Lowest level of a dodecomino with free, hard and attractive walls

· A · B
C D E F
G H I ·
J K L ·

In the union of these 12 unit squares, a particle has the energy ∫|∇ψ|² + ∮αψ², so that ∂ψ/∂n + αψ = 0 on the boundary. Here α = −1 along the right of A and the top of A; α = ∞ (hard, ψ = 0) along the bottom of JKL, the left of A and the top of E; and α = 0 (free, or Neumann) on every other wall. Bound the lowest eigenvalue λ, in the continuum, and decide its sign. Also bound s = ∫ψ² over the walls with α = −1, for the normalized ground state.

Bounds are rounded outwards (lower ones down, upper ones up). Gaps and the bounds on s come from the printed numbers.

Along a straight run of squares, the energy per unit probability is at least the lowest level of an interval with the same length and end coefficients.

direction | runs | length | α at the ends | level ≥
along x | A | 1 | −1, ∞ | 0
along x | B | 1 | 0, 0 | 0
along x | CDEF | 4 | 0, 0 | 0
along x | GHI, JKL | 3 | 0, 0 | 0
along y | ADHK | 4 | −1, ∞ | −0.999
along y | BF | 2 | 0, 0 | 0
along y | CGJ | 3 | 0, ∞ | 0.274
along y | EIL | 3 | ∞, ∞ | 1.096

No square's two runs are cheaper than A's, so slicing gives λ ≥ −0.999.

From above, try a piecewise bilinear ψ with these corner values:

· 0 6 0 0
0 0 0 0 0
0 0 0 0 0
0 0 0 0 ·
0 0 0 0 ·

Summed over A to L, ∫|∇ψ|² = (144 + 0 + 0 + 0 + 0 + 0 + 0 + 0 + 0 + 0 + 0 + 0)/6 = 24 and ∫ψ² = (144 + 0 + 0 + 0 + 0 + 0 + 0 + 0 + 0 + 0 + 0 + 0)/36 = 4. The integral of ψ² is 24 where α = −1. So λ ≤ 0.

Hersch's method gives each shared edge its own number p, and adds p∫ψ² over that edge to the energy on one side and −p∫ψ² on the other, which changes nothing in total. Each square then separates into intervals with these Robin coefficients at their ends (α at walls), and λ is at least the lowest square's level. The table gives each interval's two coefficients and its ground state, with rounded constants and coordinates measured within the square, and adds up the exact levels, each rounded down.

square | x ends: ground state | y ends: ground state | level ≥
A | (∞, −1): x | (1.7, −1): sinh(0.905y + 0.59) | −0.819
B | (0, 0): 1 | (−0.6, 0): cosh(0.861(1−y)) | −0.742
C | (0, −1): cosh(1.20x) | (1, 0): cos(0.860(1−y)) | −1.440 + 0.740 = −0.700
D | (1, 2.1): cos(1.52x − 0.58) | (0.9, −1.7): cosh(1.73y + 0.58) | 2.322 − 3.007 = −0.685
E | (−2.1, 0.9): cosh(2.12(1−x) + 0.45) | (0.9, ∞): sin(1.99(1−y)) | −4.514 + 3.978 = −0.536
F | (−0.9, 0): cosh(1.12(1−x)) | (0, 0.6): cos(0.705y) | −1.247 + 0.497 = −0.750
G | (0, 0.2): cos(0.433x) | (1.2, −1): sinh(0.970y + 1.1) | 0.187 − 0.941 = −0.754
H | (−0.2, 0.1): cosh(0.352(1−x) + 0.29) | (1.2, −0.9): sinh(0.844y + 0.87) | −0.125 − 0.712 = −0.837
I | (−0.1, 0): cosh(0.322(1−x)) | (1.2, −0.9): sinh(0.844y + 0.87) | −0.104 − 0.712 = −0.816
J | (0, 0.1): cos(0.311x) | (∞, −1.2): sinh(0.790y) | 0.096 − 0.625 = −0.529
K | (−0.1, 0.1): exp(−0.1x) | (∞, −1.2): sinh(0.790y) | −0.010 − 0.625 = −0.635
L | (−0.1, 0): cosh(0.322(1−x)) | (∞, −1.2): sinh(0.790y) | −0.104 − 0.625 = −0.729

Hence λ ≥ −0.837, set by H. Subdividing tightens this. Each row below uses the optimal p on its grid for the lower bound, and Rayleigh–Ritz with piecewise biquadratic functions for the upper one. The best trial state's kinetic energy is 4.93. Graded parts grow as 1:3:5:… from both ends.

parts per side | numbers p | functions | lower | upper | gap/kinetic energy | time
1 | 15 | 54 | −0.807 | −0.305 | 10% | 9 ms
2 equal | 78 | 206 | −0.702 | −0.386 | 6.4% | 20 ms
4 graded | 348 | 798 | −0.602 | −0.456 | 3.0% | 50 ms
8 graded | 1464 | 3134 | −0.548 | −0.484 | 1.3% | 0.2 s
16 graded | 6000 | 12414 | −0.522 | −0.495 | 0.55% | 0.9 s

The attraction pulls λ below zero, which row 1 above is the first to prove.

If α = −1 is changed to β, the old ground state shows that the new level is at most −0.495 + (β + 1)s.

β | lower | upper | hence
−1.5 | −3.625 | −3.601 | s ≤ 6.26
−1.1 | −1.086 | −1.051 | s ≤ 5.91
−0.9 | −0.0131 | 0.0304 | s ≥ 4.81
−0.5 | 0.620 | 0.655 | s ≥ 2.23

The best biquadratic trial state has s = 5.42, with 52.3% along the right of A and 47.7% along the top of A.